Four estimates tested against bounds for Rydberg atoms with blockade on a star with three arms

The bonds ⟨ij⟩ are 1–2, 1–3, 1–4. Each atom is 0 or 1 (excited, at energy δ), and bonded atoms are never both excited. Each allowed flip has amplitude −g. On which side of the lowest eigenvalue E₀ do the usual estimates from three moments of a state φ fall?
  (a) g = 2; δ = −1 on site 1 and 1 elsewhere; φ is built from a configuration of lowest energy
  (b) g = 2; δ = 1; φ is built from a configuration of lowest energy
  (c) g = 1; δ = 4; φ is built from a configuration of lowest energy

Bounds are rounded outwards (lower ones down, upper ones up), while estimates and Ritz values are rounded to the nearest. Percentages come from the rounded numbers as printed.

(a) No off-diagonal element is positive, so by Perron–Frobenius some ground state is nonnegative and has every symmetry. Up to the site permutations (2 3 4) and (2 3), the amplitudes (with their weights) are ψ₁ on 0000 (1), ψ₂ on 1000 (1), ψ₃ on 0100 (3), ψ₄ on 0110 (3), ψ₅ on 0111 (1). The weight w counts the configurations that share an amplitude. H is symmetric for the squared norm Σ wψ², and ⟨H⟩ = Σ wψ(Hψ)/Σ wψ². On the amplitudes, H acts as
  (Hψ)₁ = −2ψ₂ − 6ψ₃
  (Hψ)₂ = −2ψ₁ − ψ₂
  (Hψ)₃ = −2ψ₁ + ψ₃ − 4ψ₄
  (Hψ)₄ = −4ψ₃ + 2ψ₄ − 2ψ₅
  (Hψ)₅ = −6ψ₄ + 3ψ₅

φ = (0, 1, 0, 0, 0) has Hφ = (−2, −1, 0, 0, 0) and H²φ = (2, 5, 4, 0, 0). Its means of H, H² and H³ are −1, 5, −9, so its energy is η = −1, with variance σ² = 4 and third central moment κ = 4. In the span of φ and Hφ, the Ritz values are η + y ± √(y² + σ²) with y = κ/(2σ²), here −1/2 ± √(1/4 + 4) ≈ −2.562, 1.562, and φ's squared overlap with the lower state is p = [1 + y/√(y² + σ²)]/2 ≈ 0.621.

For any positive ψ, the lowest level is a weighted average of the entry-by-entry ratios Hψ/ψ, as the overlap of ψ with that nonnegative ground state shows. So the least ratio is a lower bound (Barta), while ⟨H⟩ is an upper bound. ψ = (12, 6, 8, 6, 5) gives Hψ = (−60, −30, −40, −30, −21), with ratios −5, −5, −5, −5, −4.2. The least gives E₀ ≥ −5, and ⟨H⟩ = (−720 − 180 − 960 − 540 − 105)/(144 + 36 + 192 + 108 + 25) = −501/101 ≤ −4.9603.

Hence −5 ≤ E₀ ≤ −4.9603, a gap of 1.0% of the trial energy's depth below the best unsymmetrized configuration (at −1). Numerically (uncertified) E₀ ≈ −4.9648, so the lower bound has 89% of the slack.

Set against that enclosure, the estimates from φ (with the Ritz values and p unrounded) are
  Weinstein, η − σ: −3.000, above E₀
  Temple, η − σ²/(β − η) with the upper Ritz value for β: −2.562, above E₀
  Davidson, which multiplies the lower Ritz value's gain on η by 2 − p: −3.153, above E₀
  connected moments, η − σ⁴/κ: −5.000, undecided
Temple's formula has returned the lower Ritz value, an upper bound: it needs a β that is at most the second level. Weinstein's interval η ± σ always holds some level, but here not the lowest.

(b) Now
  (Hψ)₁ = −2ψ₂ − 6ψ₃
  (Hψ)₂ = −2ψ₁ + ψ₂
  (Hψ)₃ = −2ψ₁ + ψ₃ − 4ψ₄
  (Hψ)₄ = −4ψ₃ + 2ψ₄ − 2ψ₅
  (Hψ)₅ = −6ψ₄ + 3ψ₅

φ = (1, 0, 0, 0, 0) has Hφ = (0, −2, −2, 0, 0) and H²φ = (16, −2, −2, 8, 0). Its means of H, H² and H³ are 0, 16, 16, so η = 0, with σ² = 16 and κ = 16. The Ritz values are 1/2 ± √(1/4 + 16) ≈ −3.531, 4.531, and p ≈ 0.562.

ψ = (52, 18, 36, 27, 21) gives Hψ = (−252, −86, −176, −132, −99), with ratios of about −4.85, −4.78, −4.89, −4.89, −4.71. The least gives E₀ ≥ −44/9 ≥ −4.8889, and ⟨H⟩ = (−13104 − 1548 − 19008 − 10692 − 2079)/(2704 + 324 + 3888 + 2187 + 441) ≤ −4.8649.

Hence −4.8889 ≤ E₀ ≤ −4.8649, a gap of 0.49% of the trial energy's depth below the best unsymmetrized configuration (at 0). Numerically E₀ ≈ −4.8652, so the lower bound has 99% of the slack.

Set against that enclosure, the estimates from φ (with the Ritz values and p unrounded) are
  Weinstein: −4.000, above E₀
  Temple: −3.531, above E₀
  Davidson: −5.078, below E₀
  connected moments: −16.000, below E₀

(c) Now
  (Hψ)₁ = −ψ₂ − 3ψ₃
  (Hψ)₂ = −ψ₁ + 4ψ₂
  (Hψ)₃ = −ψ₁ + 4ψ₃ − 2ψ₄
  (Hψ)₄ = −2ψ₃ + 8ψ₄ − ψ₅
  (Hψ)₅ = −3ψ₄ + 12ψ₅

φ = (1, 0, 0, 0, 0) has Hφ = (0, −1, −1, 0, 0) and H²φ = (4, −4, −4, 2, 0). Its means of H, H² and H³ are 0, 4, 16, so η = 0, with σ² = 4 and κ = 16. The Ritz values are 2 ± √(4 + 4) ≈ −0.828, 4.828, and p ≈ 0.854.

ψ = (52, 11, 12, 3, 1) gives Hψ = (−47, −8, −10, −1, 3), with ratios of about −0.90, −0.73, −0.83, −0.33, 3. The least gives E₀ ≥ −47/52 ≥ −0.9039, and ⟨H⟩ = (−2444 − 88 − 360 − 9 + 3)/(2704 + 121 + 432 + 27 + 1) = −322/365 ≤ −0.8821.

Hence −0.9039 ≤ E₀ ≤ −0.8821, a gap of 2.5% of the trial energy's depth below the best unsymmetrized configuration (at 0). Numerically E₀ ≈ −0.8834, so the lower bound has 94% of the slack.

Set against that enclosure, the estimates from φ (with the Ritz values and p unrounded) are
  Weinstein: −2.000, below E₀
  Temple: −0.828, above E₀
  Davidson: −0.950, below E₀
  connected moments: −1.000, below E₀